Weighted clusters for the mixed-field Ising antiferromagnet on the J₁–J₂ honeycomb lattice, J = (1, 0.5), g = 3, h = 1.5

Spins 1/2 with Pauli matrices X, Y, Z sit on the infinite J₁–J₂ honeycomb lattice. Its 2D cell has two sites (A1, A2), and A2(−1,0) is A2 shifted by (−1,0) cells. Each cell's nine bonds form two symmetry classes:
class 1, J₁ = 1: A1–A2, A1–A2(−1,0), A1–A2(0,−1) (first neighbours, making a connected net)
class 2, J₂ = 0.5: A1–A1(1,0), A1–A1(0,1), A1–A1(1,−1), A2–A2(1,0), A2–A2(0,1), A2–A2(1,−1) (second neighbours, making separate nets)
H = Σ J ZᵢZⱼ − h Σ Xᵢ − g Σ Zᵢ counts each bond once, with g = 3 and h = 1.5. Bound the ground-state energy per site, e.

Bounds are rounded outwards (lower ones down, upper ones up). Unless stated otherwise, gaps and percentages come from the printed numbers.

Let z₁, z₂ be the means of ⟨ZZ⟩ over each class, x that of ⟨X⟩ over the sites and m that of ⟨Z⟩ over the sites. Then e = 1.5 z₁ + 1.5 z₂ − 1.5 x − 3m. A site's X term anticommutes with its half of its bonds plus its Z term, of norm 6. Their squares add, so e ≥ −√(1.5² + 6²) ≥ −6.1847.

Any state bounds e from above. These repeat a unit along the given cell vectors, perhaps with commuting or disjoint gates on top, so that interval arithmetic can evaluate them on the infinite lattice.
optimized unit | repeated by | e ≤
eight unentangled spins | (2,−2) (1,1) | −2.1236
eight spins with 36 commuting gates exp(−iθSᶻSᶻ), one a bond, in local axes | (2,−2) (1,1) | −2.2389
one 16-site cluster | (3,−2) (1,2) | −2.2269
one 16-site cluster joined by three 4-site gates | (3,−2) (1,2) | −2.2554

For Anderson's cluster bound, spread one cell's total couplings, 3 for z₁, 3 for z₂, −3 for x and −6 for m, over the matching terms in a cluster, to make an operator W. Averaged over its symmetry copies, ⟨W⟩ = 2e in the ground state, so e ≥ λ/2 for its lowest eigenvalue λ. The weights can be tuned, and other terms added with weights that cancel over equivalent places, since neither changes that average. These are six of 49 clusters tried with tuned weights, each the best trade-off of bound and simplicity in its size range, except III, picked as a weaker contrast:
I, a triangle with two of its 14 neighbours: A1, A2, A1(1,0), A1(0,1), A1(1,−1)
II, a class-1 bond with four of its twelve neighbours: A1, A2, A1(1,0), A1(0,1), A2(−1,0), A2(0,−1)
III, a class-2 triangle with three of its 15 neighbours: A1, A1(1,0), A1(1,−1), A2, A2(0,−1), A2(1,−1)
IV, A1 with seven of its nine neighbours and one further site: A1, A2, A2(−1,0), A2(0,−1), A1(−1,0), A1(0,−1), A2(−1,−1), A1(1,−1), A1(−1,1)
V, A1 with its nine neighbours and one further site: A1, A2, A2(−1,0), A2(0,−1), A1(−1,0), A1(0,−1), A2(−1,−1), A1(1,−1), A1(−1,1), A1(1,0), A1(0,1)
VI, a class-2 triangle with nine of its 15 neighbours: A1, A1(1,0), A1(1,−1), A2, A2(0,−1), A2(1,−1), A1(0,1), A1(0,−1), A1(2,−1), A2(1,0), A2(−1,0), A2(1,−2)

The table has certified lower bounds on e, with the number of free weights in brackets. The gap is from a row's best bound to the best trial state's energy, relative to that energy's magnitude, 2.2554.
cluster | sites | bonds by class | equal weights | tuned weights | added pair terms | added three-site terms | gap | seconds
I | 5 | 3+5 | −2.5981 | −2.4115 (9) | −2.3620 (23) | −2.3588 (45) | 4.6% | 0.2
II | 6 | 5+6 | −2.7738 | −2.3749 (4) | −2.3206 (12) | −2.3180 (30) | 2.8% | 0.3
III | 6 | 6+6 | −2.4869 | none free | none free | none free | 10% | <0.1
IV | 9 | 9+12 | −2.5780 | −2.3278 (20) | −2.3066 (87) | not run | 2.3% | 7
V | 11 | 11+17 | −2.4808 | −2.3075 (26) | −2.2934 (134) | not run | 1.7% | 36
VI | 12 | 12+18 | −2.6274 | −2.3092 (4) | −2.2960 (17) | not run | 1.8% | 6
On V, tuned weights close 77% of the gap from −2.4808 and added pair terms 6.3%. The 5 sites of I beat the 6 of III by 0.1281.

Number the sites of VI from 1 to 12. Each row's terms share its weight evenly.
for | terms | equal weight | mean in a ground state of that W | tuned weight
z₁ | 1–4, 1–5, 2–4, 2–6, 3–5, 3–6 | 1.5 | −0.244 | 2.1
z₁ | 1–11, 2–10, 3–12, 4–7, 5–8, 6–9 | 1.5 | −0.056 | 0.9
z₂ | 1–2, 1–3, 2–3, 4–5, 4–6, 5–6 | 1 | −0.193 | 1.39
z₂ | 1–7, 1–8, 2–7, 2–9, 3–8, 3–9, 4–10, 4–11, 5–11, 5–12, 6–10, 6–12 | 2 | −0.023 | 1.61
x | 1, 2, 3, 4, 5, 6 | −1.5 | 0.843 | −2.76
x | 7, 8, 9, 10, 11, 12 | −1.5 | 0.491 | −0.24
m | 1, 2, 3, 4, 5, 6 | −3 | −0.003 | −4.91
m | 7, 8, 9, 10, 11, 12 | −3 | 0.858 | −1.09
Equal weights let m be −0.003 on site 1 but 0.858 on the equivalent site 7. Tuning gives these two terms the weights −0.82 and −0.18, and both means become 0.347 in a mixture of the tuned W's lowest states. With these rounded weights, interval Cholesky factorization proves W ≥ −4.6183, so e ≥ −2.3092.

That optimum still tells apart operators that the lattice makes equivalent. Added terms equalize the sets (a), (b) and (c) in turn, each the best of up to four tried, using four of the 13 further free weights.
set | added terms | mean just before its turn | weight
(a) | Y₁Y₄, Y₁Y₅, Y₂Y₄, Y₂Y₆, Y₃Y₅, Y₃Y₆ | 0.205 | 0.69
(a) | Y₁Y₁₁, Y₂Y₁₀, Y₃Y₁₂, Y₄Y₇, Y₅Y₈, Y₆Y₉ | 0.138 | −0.69
(b) | X₁Z₄, X₁Z₅, X₂Z₄, X₂Z₆, X₃Z₅, X₃Z₆, Z₁X₄, Z₂X₄, Z₁X₅, Z₃X₅, Z₂X₆, Z₃X₆ | 0.329 | −0.58
(b) | X₁Z₁₁, X₂Z₁₀, X₃Z₁₂, X₄Z₇, X₅Z₈, X₆Z₉ | 0.339 | 0.3
(b) | Z₄X₇, Z₅X₈, Z₆X₉, Z₂X₁₀, Z₁X₁₁, Z₃X₁₂ | 0.345 | 0.28
(c) | Z₁Z₆, Z₂Z₅, Z₃Z₄ | 0.272 | 0.07
(c) | Z₇Z₁₀, Z₇Z₁₁, Z₈Z₁₁, Z₈Z₁₂, Z₉Z₁₀, Z₉Z₁₂ | 0.230 | −0.07
The eight earlier weights are now 2.36, 0.64, 1.41, 1.59, −2.68, −0.32, −4.76, −1.24. With this rounding, W ≥ −4.5937, so e ≥ −2.2969, a gain of 0.0123. With unrounded weights, the three steps bring 82%, 12% and 5% of the gain (99% in all, owing to rounding). The table's −2.2960 comes from a separate certificate, with all 17 free weights tuned to seven decimals.

The best lower bound is the table's entry for V with added pair terms, whose certificate isn't printed. So −2.2934 ≤ e ≤ −2.2554, which is 0.1318 to 0.1698 below the unentangled state's −2.1236. Diagonalizing 16 sites with periods (3,−2) (1,2) gives an uncertified −2.2713.
uncertified mean | optimum of cluster V | best trial state | difference × coefficient in e
z₁ | −0.0213 | −0.0157 | 0.0084
z₂ | 0.0164 | 0.0770 | 0.0909
x | 0.8260 | 0.8538 | −0.0417
m | 0.3490 | 0.3555 | −0.0195
The last column adds up to 0.0381, which differs from cluster V's gap of 0.0380 owing to rounding.

Retuning cluster V, without added terms, at other values of g gives these bounds, beside its uncertified means:
g | e ≥ | z₁ | z₂ | x | m
0 | −1.7857 | −0.17 | −0.15 | 0.86 | 0.0001
1 | −1.8432 | −0.15 | −0.14 | 0.86 | 0.12
2 | −2.0172 | −0.10 | −0.08 | 0.85 | 0.23
4 | −2.7109 | 0.09 | 0.11 | 0.79 | 0.46
5 | −3.2270 | 0.25 | 0.26 | 0.75 | 0.57
7 | −4.6045 | 0.61 | 0.62 | 0.59 | 0.79
Used as a trial state at another g, the original ground state has energy e + (−m)(g − 3), which can't be below that row's bound. Since e ≤ −2.2554, g = 4 gives m ≤ (−2.7109 + 2.2554)/(−1) ≤ 0.456 and g = 2 gives m ≥ (−2.0172 + 2.2554)/1 ≥ 0.238.